How strongly can an electron–hole liquid bind?

Electrons of charge −1 and principal masses 1, 1 and 2 neutralize holes of charge 1 and principal masses 50, 50 and 500, in three dimensions, with Coulomb forces, in Hartree units. Both are fermions, whose numbers of flavours (spins and valleys, electrons first) are (2, 1), (6, 1), (6, 8), (8, 2) or (12, 8). We bound e, the least energy per hole over all numbers of particles.

The ratios of lower to upper bounds come from the printed numbers, and are rounded up.

Freeze one species, and let the other, with ν flavours and density ρ, move among them. By the Lieb–Thirring inequality its kinetic energy is at least K∫ρ^(5/3), with K = 0.3(6π²/(1.456ν))^(2/3)/m, where the geometric mean mass m is 1.26 for electrons and 107.8 for holes. Each step is rounded to the safe side.

Baxter's inequality bounds the whole Coulomb energy by −pΣ1/Dᵢ, Dᵢ being a moving particle's distance to the nearest frozen one, and p = 3. Add and subtract μ for each moving particle. Minimizing over ρ, the well (p/r − μ)₊ around each frozen particle costs at most w/√μ, with w = (π²/2)(0.6/K)^(3/2)p³. So e ≥ −μ − w/√μ.

Flavours | (2, 1) | (6, 1) | (6, 8) | (8, 2) | (12, 8)
electrons move: K | 1.773 | 0.8527 | 0.8527 | 0.7039 | 0.5372
w | 26.23 | 78.65 | 78.65 | 104.9 | 157.3
best μ | 5.56 | 11.6 | 11.6 | 14.0 | 18.4
e ≥ | −16.7 | −34.7 | −34.7 | −42.1 | −55.1
holes move: K | 0.03291 | 0.03291 | 0.008228 | 0.02073 | 0.008228
w | 10373 | 10373 | 82970 | 20748 | 82970
best μ | 300 | 300 | 1200 | 476 | 1200
e ≥ | −899 | −899 | −3596 | −1427 | −3596

Thomas–Fermi theory keeps the screening. By Teller's theorem its molecules lie above their separate atoms. For an atom of charge z, any screened potential zχ(br)/r with χ(0) = 1 gives E ≥ −1.6π(0.6/K)^(3/2)z^(5/2)I/√b − z²bJ/2, with I = ∫χ^(5/2)dy/√y and J = ∫χ′²dy. The best b turns that into −cz^(7/3)/K.

χ(y) | I, a Beta function | J | c ≤
(1 − y), cut at 1 | B(1/2, 7/2) = 0.9817 | 1 | 2.609
(1 − y)⁶, cut at 1 | B(1/2, 16) = 0.4466 | 36/11 | 2.291
(1 + y)^(−1) | B(1/2, 2) = 1.3333 | 1/3 | 2.219
(1 + y)^(−5/2) | B(1/2, 23/4) = 0.7554 | 25/24 | 2.221

By the Lieb–Oxford inequality, exchange and correlation gain at most 1.64∫ρ^(4/3). A share x of the kinetic energy caps that at 1.64²/(4xK) for each moving particle. So e ≥ −a/(1 − x) − s/x, which at best is −(√a + √s)², with the atoms' a = 2.219/K and s = 0.6724/K. Finally, split H = (T₁ + θV) + (T₂ + (1 − θ)V) to use both kinetic energies. Bounds −A and −B go with the coupling's square, so e ≥ −θ²A − (1 − θ)²B, or −AB/(A + B) at best.

Flavours | (2, 1) | (6, 1) | (6, 8) | (8, 2) | (12, 8)
electrons move: a | 1.252 | 2.603 | 2.603 | 3.153 | 4.131
s | 0.3793 | 0.7886 | 0.7886 | 0.9553 | 1.252
e ≥ | −3.01 | −6.26 | −6.26 | −7.58 | −9.94
holes move: a | 67.43 | 67.43 | 269.7 | 107.1 | 269.7
s | 20.44 | 20.44 | 81.73 | 32.44 | 81.73
e ≥ | −163 | −163 | −649 | −258 | −649
electrons' θ, by Teller | 0.98 | 0.96 | 0.990 | 0.97 | 0.98
e ≥, both, by Baxter | −16.4 | −33.5 | −34.4 | −40.9 | −54.3
e ≥, both, by Teller | −2.96 | −6.03 | −6.21 | −7.37 | −9.80

From above, distant excitons with a spherical 1s orbital and the direction-averaged reduced mass 1500/1271 give e ≤ −0.5900. Fermi seas at hole density n give tn^(2/3) − un^(1/3), or −u²/(4t) at best.

Flavours | (2, 1) | (6, 1) | (6, 8) | (8, 2) | (12, 8)
t, kinetic | 2.322 | 1.138 | 1.107 | 0.9311 | 0.7008
u, exchange | 1.565 | 1.341 | 0.9240 | 1.122 | 0.8195
e ≤, seas | −0.263 | −0.395 | −0.192 | −0.338 | −0.239
best lower/best upper | 5.02 | 10.3 | 10.6 | 12.5 | 16.7

So the matter is stable, and its binding is known to within a factor that runs from 5.02 to 16.7.